Stretching zero-point energy of FSO

Consider the 2 bonds of FSO, leaving out all other motion: 1 is S–F (1.623 Å, a = 1.94 Å⁻¹); 2 is O–S (1.457 Å, a = 2.18 Å⁻¹). With Δrᵢ a bond's extension and aᵢ its Morse parameter, let xᵢ = aᵢΔrᵢ ∈ ℝ, pᵢ = −i∂/∂xᵢ and yᵢ = 1 − exp(−xᵢ). Wilson's kinetic matrix and B3LYP/def2-TZVPP force constants, rounded and without couplings under 0.4%, give symmetric matrices g and f. In cm⁻¹, H = p·gp + y·fy, with

p·gp = 5.32p₁² + 7.51p₂² − 1.4p₁p₂,
y·fy = 25500y₁² + 50100y₂² + 4100y₁y₂.

Bound its lowest eigenvalue E. All claims are about this model, not about experiment.

Bounds, including any figure marked "at least" or "at most", are rounded outwards (lower ones down, upper ones up); within lower bounds, ε and d·η/2 are rounded up, and the bonds' energies down, while the full N is shrunk slightly. The percentages below come from the printed numbers.

Uncoupled, each bond would be a Morse oscillator with energy √(gᵢᵢfᵢᵢ) − gᵢᵢ/4, in all 366.991 + 611.516 = 978.507. Since |2gᵢⱼpᵢpⱼ| ≤ ε(gᵢᵢpᵢ² + gⱼⱼpⱼ²) for ε = |gᵢⱼ|/√(gᵢᵢgⱼⱼ), and likewise for f, paying for the cross terms leaves the shares (0.889, 0.889) of the gᵢᵢ and (0.942, 0.942) of the fᵢᵢ. So E ≥ 335.87 + 559.65 = 895.52, and with one quantum in bond 1 the next level is at least 1560.17.

Completing a square with any vector field F(x) gives p·gp ≥ div F − F·g⁻¹F. Take F = N(y − η) for a matrix N with diagonal d, so that div F = Σdᵢ(1 − yᵢ), and put η = f⁻¹d/2. What remains is a quadratic form, and

E ≥ tr N − d·η/2 whenever f − Nᵀg⁻¹N ⪰ 0.

For N = diag(354.3, 598.4) that matrix has the pivots 1610, 11.1, and E ≥ 952.7 − 2.86. The choice N = √(gf) makes the matrix vanish. Its trace is half the sum of the harmonic frequencies 732.1, 1224.8, which before their rounding is at least 978.4543. It has d = (366.28, 612.17) and η = (0.00671, 0.00583), whose unrounded values give d·η/2 ≤ 3.0154. A rounded version that passes the test exactly is N = [366.28, −24.7; −2.51, 612.16], which gives 975.424.

From above, take the product of exp(−bᵢ(1 − mᵢ)xᵢ + bᵢyᵢ), with b = (69.23, 81.68) and means ⟨y⟩ = m = (0.00675, 0.00585). Its energy is 487.82 (kinetic) + 487.82 (variances) + 3.04 (m·fm). Ritz's method multiplies it by polynomials in y. Each distance below is to the best opposite bound, 975.446325 or 975.446340, relative to the anharmonic correction 3.0154.

method | bound | distance | time
N diagonal | ≥ 949.84 | 849% | 20 ms
N full (4 entries) | ≥ 975.4389 | 0.25% | 2 ms
degree 0 (1 function) | ≤ 978.7 | 108% | 10 ms
degree 2 (6 functions) | ≤ 975.472 | 0.85% | 10 ms
degree 4 (15 functions) | ≤ 975.44659 | 0.0088% | 10 ms
degree 6 (28 functions) | ≤ 975.446340 | 0.00050% | 10 ms

Temple's inequality, with the variance 0.008488 at degree 6 and the next level's bound 1560.17, gives E ≥ 975.446325. That beats the full N. So 975.446325 ≤ E ≤ 975.446340 for FSO, and the uncoupled value is too high by at least 3.0.

Relative to the diagonal, bonds 1 and 2 are coupled by −0.111 in g and 0.057 in f, and their y's have correlation −0.081 in the Ritz state. Ignoring it costs at most 26 from below (N diagonal) and at most 3.3 from above (a product).

Gaps and ratios use the printed bounds unless stated. Intermediate decimals and uncertified values are each rounded from full precision. The final lower bound is from Temple's inequality. The rounded N that is printed proves less.